At which order in the interaction does each density-matrix bound fail? Beryllium dihydride (BeH₂), (4e, 6o)

The model geometry is linear, with these bond lengths in Å: each Be–H 1.34. H is the Coulomb Hamiltonian of 4 electrons in the 6 active orbitals of a ¹Ag CASSCF/6-31G solution, with 1 inner orbital (1 ag) kept full. The orbitals listed are the canonical Hartree–Fock orbitals of this H. This finite model is defined by its integrals in double precision, and its lower bounds say nothing about the continuum.

Orbitals (D2h labels; main atomic weights):
1 (ag): σ(Be–H); H 1s 56%, Be 2s 43%
2 (b₁u): σ(Be–H); H 1s 85%, Be 2p 14%
3 (b₂u), 4 (b₃u): Be 2pπ
5 (ag): σ*(Be–H); Be 2s 55%, H 1s 43%
6 (b₁u): σ*(Be–H); Be 2p 85%, H 1s 15%

The determinant Φ with occupations |220000⟩ lies at −15.7590 hartree. E is H's lowest singlet eigenvalue, in millihartree (mEh) from there, and −E will be called the correlation energy. Now let F be Φ's Fock operator and H(λ) = F + λ(H − F), with integrals again in double precision. E(λ) is its lowest singlet eigenvalue minus ⟨Φ|H(λ)|Φ⟩. How do the lower bounds on E(λ)/λ² depend on λ?

Energy bounds are rounded outwards (lower ones down, upper ones up). The gaps and percentages that follow come from the printed numbers, and are rounded up where marked ≤.

⟨H⟩ is linear in the one- and two-electron density matrices (the moments), so its minimum under conditions that every state obeys is a lower bound, here certified in interval arithmetic. The minimizing moments are called the optimum. With annihilators a, occupations n = a†a and their total N, ⟨B†B⟩ ≥ 0 for any linear combination B of monomials aa (D), a†a† (Q) or a†a (G). For aaa (T1) or a†aa (T2), the three-electron terms cancel in ⟨B†B + BB†⟩ ≥ 0. The moments are spin-invariant, and obey the sum rules ⟨X(N − 4)⟩ = ⟨XS_z⟩ = 0 for X = 1 or a†a.

The orbital energies are −485, −444, 163, 163, 486, 920 mEh. As λ → 0, E/λ² tends to the MP2 energy. In it, moving electrons i,j → a,b gives −c(x² + y² − xy)/Δ, with the repulsion integrals x = (i,a|j,b) and y = (i,b|j,a), the rise Δ in orbital energies, and c = 1, 2 or 4 orderings of the indices. The largest terms are:
1,2 → 5,6: (1,5|2,6) = −71 and (1,6|2,5) = −63, so −4×(71² + 63² − 71×63)/2335 = −7.8
2,2 → 5,5: (2,5|2,5) = 85, so −85²/1860 = −3.9
1,1 → 5,5: (1,5|1,5) = 76, so −76²/1942 = −3.0
2,2 → 6,6: (2,6|2,6) = 76, so −76²/2728 = −2.1
1,1 → 3,3: (1,3|1,3) = 48, so −48²/1296 = −1.8
1,1 → 4,4: (1,4|1,4) = 48, so −48²/1296 = −1.8
1,1 → 6,6: (1,6|1,6) = 56, so −56²/2810 = −1.1
From unrounded integrals, all terms add up to −21.78 (uncertified).

Bounds on E/λ², from above by the numerically exact full-CI state Ψ, with each gap as a share of that correlation energy. Pauli caps each spin orbital at one electron, and – was not solved.
λ | weight of Φ | upper | D+Pauli | DQ | DG | DQG | DQG+T1 | DQG+T1+T2
1/32 | 0.99999 | −22.0038 | −20301 (92161%) | −35.91 (63%) | −22.233 (1.0%) | −22.209 (0.93%) | −22.0785 (0.34%) | –
1/16 | 0.99996 | −22.2295 | −10200 (45785%) | −36.14 (63%) | −22.486 (1.2%) | −22.435 (0.92%) | −22.3014 (0.32%) | –
1/8 | 0.9998 | −22.6956 | −5150 (22592%) | −36.60 (61%) | −23.010 (1.4%) | −22.905 (0.92%) | −22.7627 (0.30%) | −22.6957 (≤ 0.00045%)
1/4 | 0.9992 | −23.6923 | −2626 (10984%) | −37.60 (59%) | −24.142 (1.9%) | −23.923 (0.97%) | −23.7542 (0.26%) | −23.6924 (≤ 0.00043%)
1/2 | 0.9960 | −25.9936 | −1368 (5163%) | −39.88 (53%) | −26.803 (3.1%) | −26.345 (1.4%) | −26.0648 (0.27%) | −25.9938 (≤ 0.00077%)
1 | 0.975 | −32.5266 | −751 (2209%) | −47.06 (45%) | −34.61 (6.4%) | −33.539 (3.1%) | −32.788 (0.80%) | −32.5285 (0.0058%)
2 | 0.058 | −122.584 | −478 (290%) | −258.6 (111%) | −128.62 (4.9%) | −128.62 (4.9%) | −123.999 (1.2%) | −123.102 (0.42%)
−1/2 | 0.9979 | −18.7828 | −717 (3717%) | −33.59 (79%) | −19.030 (1.3%) | −19.017 (1.2%) | −18.9159 (0.71%) | −18.7829 (≤ 0.00054%)
−1 | 0.993 | −16.5253 | −390 (2260%) | −33.24 (101%) | −16.797 (1.6%) | −16.781 (1.5%) | −16.6943 (1.0%) | −16.5259 (0.0036%)
seconds at λ = 1 | – | – | 0.04 | 0.07 | 0.08 | 0.1 | 0.2 | 0.5

If a gap in E goes as λᵖ, then doubling λ multiplies the gap in E/λ² by 2ᵖ⁻².
conditions | λ | p
D+Pauli | 1/32 to 1/16 | 2 + log₂(10177.7705/20278.9962) = 1.0
DQ | 1/32 to 1/16 | 2 + log₂(13.9105/13.9062) = 2.0
DG | 1/32 to 1/16 | 2 + log₂(0.2565/0.2292) = 2.2
DQG | 1/32 to 1/16 | 2 + log₂(0.2055/0.2052) = 2.0
DQG+T1 | 1/32 to 1/16 | 2 + log₂(0.0719/0.0747) = 1.9
To judge by these couplings: D+Pauli fails already at first order; DQ, DG, DQG and DQG+T1 get the second-order (MP2) term wrong; DQG+T1+T2 is too tight to measure.

An eigenvalue is the least value of a condition's mean square over B with coefficients of norm 1. These are uncertified, like the moments below (– if above −10⁻⁵).
λ | 1/8 | 1/4 | 1/2 | 1 | 2 | −1/2 | −1
G at the DQ optimum | −0.00059 | −0.0025 | −0.011 | −0.046 | −1.0 | −0.0066 | −0.019
T1 at the DQG optimum | −0.00001 | −0.00006 | −0.00027 | −0.0021 | −0.057 | −0.00015 | −0.00041
T2 at the DQG optimum | −0.00003 | −0.00012 | −0.00065 | −0.0064 | −0.096 | −0.00035 | −0.0011

At λ = 1/4, the DQ optimum violates G, for example on orbitals 1, 2 [σ(Be–H)]. Take B₁ = a†₂↑a₁↓ and B₂ = a†₁↑a₂↓.
rounded mean of | Ψ | DQ
B₁†B₁ = n₁↓(1−n₂↑) = n₁↓ − n₁↓n₂↑ | 0.0002 | 0.0000
B₂†B₂ = (1−n₁↑)n₂↓ = n₂↓ − n₁↑n₂↓ | 0.0003 | 0.0000
B₁†B₂ = a†₁↓a₂↑a†₁↑a₂↓ = −a†₁↑a†₁↓a₂↓a₂↑ | −0.0002 | −0.0005
In the last column B₁ has a mean square of about zero, which by Cauchy–Schwarz leaves no room for such a cross term. For B = B₁ + B₂, ⟨B†B⟩ = 0.0000 + 0.0000 − 2×0.0005 = −0.0010, against 0.0001 in Ψ.

At λ = 1/4, the DQG optimum violates T1, for example on orbitals 1, 2 [σ(Be–H)], 3 [Be 2pπ] and 5, 6 [σ*(Be–H)]. Take B₁ = a₆↓a₅↑a₃↑, B₂ = a₆↑a₅↓a₃↑, B₃ = a₃↑a₂↓a₁↑ and B₄ = a₃↑a₂↑a₁↓ (braces are anticommutators).
rounded mean of | Ψ | DQG
{B₁†, B₁} = n₃↑n₅↑n₆↓ + (1−n₃↑)(1−n₅↑)(1−n₆↓) = 1 − n₃↑ − n₅↑ − n₆↓ + n₃↑n₅↑ + n₃↑n₆↓ + n₅↑n₆↓ | 0.999412 | 0.999453
{B₂†, B₂} = n₃↑n₅↓n₆↑ + (1−n₃↑)(1−n₅↓)(1−n₆↑) | 0.999412 | 0.999447
{B₃†, B₃} = n₁↑n₂↓n₃↑ + (1−n₁↑)(1−n₂↓)(1−n₃↑) | 0.000126 | 0.000117
{B₄†, B₄} = n₁↓n₂↑n₃↑ + (1−n₁↓)(1−n₂↑)(1−n₃↑) | 0.000126 | 0.000115
{B₁†, B₂} = [n₃↑ + (1−n₃↑)]a†₅↑a†₆↓a₆↑a₅↓ = a†₅↑a†₆↓a₆↑a₅↓ | −0.000125 | −0.000107
{B₁†, B₃} = [n₃↑ + (1−n₃↑)]a†₅↑a†₆↓a₂↓a₁↑ = a†₅↑a†₆↓a₂↓a₁↑ | 0.008379 | 0.008217
{B₁†, B₄} = [n₃↑ + (1−n₃↑)]a†₅↑a†₆↓a₂↑a₁↓ = a†₅↑a†₆↓a₂↑a₁↓ | −0.007482 | −0.006699
{B₂†, B₃} = [n₃↑ + (1−n₃↑)]a†₅↓a†₆↑a₂↓a₁↑ = a†₅↓a†₆↑a₂↓a₁↑ | −0.007482 | −0.006699
{B₂†, B₄} = [n₃↑ + (1−n₃↑)]a†₅↓a†₆↑a₂↑a₁↓ = a†₅↓a†₆↑a₂↑a₁↓ | 0.008379 | 0.008217
{B₃†, B₄} = [n₃↑ + (1−n₃↑)]a†₁↑a†₂↓a₂↑a₁↓ = a†₁↑a†₂↓a₂↑a₁↓ | −0.000125 | −0.000049
For B = B₁ − B₂ − 51B₃ + 52B₄, the last column gives ⟨B†B + BB†⟩ = 0.999453 + 0.999447 + 2601×0.000117 + 2704×0.000115 + 2×0.000107 − 102×0.008217 − 104×0.006699 − 102×0.006699 − 104×0.008217 + 5304×0.000049 = −0.198409, against 0.063138 in Ψ.

At λ = 1/4, the DQG optimum violates T2, for example on orbitals 1, 2 [σ(Be–H)] and 5, 6 [σ*(Be–H)]. Take B₁ = a†₁↓a₅↓a₂↑ and B₂ = a†₁↓a₆↓a₁↑.
rounded mean of | Ψ | DQG
{B₁†, B₁} = (1−n₁↓)n₂↑n₅↓ + n₁↓(1−n₂↑)(1−n₅↓) = n₁↓ − n₁↓n₂↑ − n₁↓n₅↓ + n₂↑n₅↓ | 0.000183 | 0.000181
{B₂†, B₂} = n₁↑(1−n₁↓)n₆↓ + (1−n₁↑)n₁↓(1−n₆↓) | 0.000114 | 0.000024
{B₁†, B₂} = [(1−n₁↓) + n₁↓]a†₂↑a†₅↓a₆↓a₁↑ = a†₂↑a†₅↓a₆↓a₁↑ | 0.000134 | 0.000097
In the last column the cross term's size exceeds the Cauchy–Schwarz limit √(0.000181×0.000024) = 0.000066. For B = B₁ − 2B₂, ⟨B†B + BB†⟩ = 0.000181 + 4×0.000024 − 4×0.000097 = −0.000111, against 0.000103 in Ψ.

At λ = 2, the DQ optimum violates G, for example on orbitals 1, 2 [σ(Be–H)] and 5 [σ*(Be–H)]. Take B₁ = a†₂↓a₅↓ and B₂ = a†₁↑a₂↑.
rounded mean of | Ψ | DQ
B₁†B₁ = (1−n₂↓)n₅↓ = n₅↓ − n₂↓n₅↓ | 0.289 | 0.333
B₂†B₂ = (1−n₁↑)n₂↑ = n₂↑ − n₁↑n₂↑ | 0.323 | 0.167
B₁†B₂ = a†₅↓a₂↓a†₁↑a₂↑ = a†₁↑a†₅↓a₂↓a₂↑ | 0.194 | 0.599
In the last column the cross term's size exceeds the Cauchy–Schwarz limit √(0.333×0.167) = 0.236. For B = B₁ − B₂, ⟨B†B⟩ = 0.333 + 0.167 − 2×0.599 = −0.698, against 0.224 in Ψ.

At λ = −1, the DG optimum violates Q, for example on orbitals 1 [σ(Be–H)], 3, 4 [Be 2pπ] and 5 [σ*(Be–H)]. Take B₁ = a†₃↑a†₃↓, B₂ = a†₄↑a†₄↓, B₃ = a†₅↑a†₅↓ and B₄ = a†₁↑a†₁↓.
rounded mean of | Ψ | DG
B₁†B₁ = (1−n₃↑)(1−n₃↓) = 1 − n₃↑ − n₃↓ + n₃↑n₃↓ | 0.99900 | 0.99892
B₂†B₂ = (1−n₄↑)(1−n₄↓) = 1 − n₄↑ − n₄↓ + n₄↑n₄↓ | 0.99900 | 0.99892
B₃†B₃ = (1−n₅↑)(1−n₅↓) = 1 − n₅↑ − n₅↓ + n₅↑n₅↓ | 0.99618 | 0.99636
B₄†B₄ = (1−n₁↑)(1−n₁↓) = 1 − n₁↑ − n₁↓ + n₁↑n₁↓ | 0.00284 | 0.00286
B₁†B₂ = a₃↓a₃↑a†₄↑a†₄↓ = a†₄↑a†₄↓a₃↓a₃↑ | 0.00100 | 0.00108
B₁†B₃ = a₃↓a₃↑a†₅↑a†₅↓ = a†₅↑a†₅↓a₃↓a₃↑ | 0.00129 | 0.00136
B₁†B₄ = a₃↓a₃↑a†₁↑a†₁↓ = a†₁↑a†₁↓a₃↓a₃↑ | 0.02899 | 0.03100
B₂†B₃ = a₄↓a₄↑a†₅↑a†₅↓ = a†₅↑a†₅↓a₄↓a₄↑ | 0.00129 | 0.00136
B₂†B₄ = a₄↓a₄↑a†₁↑a†₁↓ = a†₁↑a†₁↓a₄↓a₄↑ | 0.02899 | 0.03100
B₃†B₄ = a₅↓a₅↑a†₁↑a†₁↓ = a†₁↑a†₁↓a₅↓a₅↑ | 0.03008 | 0.03129
For B = B₁ + B₂ + B₃ − 30B₄, the last column gives ⟨B†B⟩ = 0.99892 + 0.99892 + 0.99636 + 900×0.00286 + 2×0.00108 + 2×0.00136 − 60×0.03100 + 2×0.00136 − 60×0.03100 − 60×0.03129 = −0.02160, against 0.27374 in Ψ.

The DQ gap is 7.0 times the DG gap with repulsion (λ = 1), and 62 times it with attraction (λ = −1).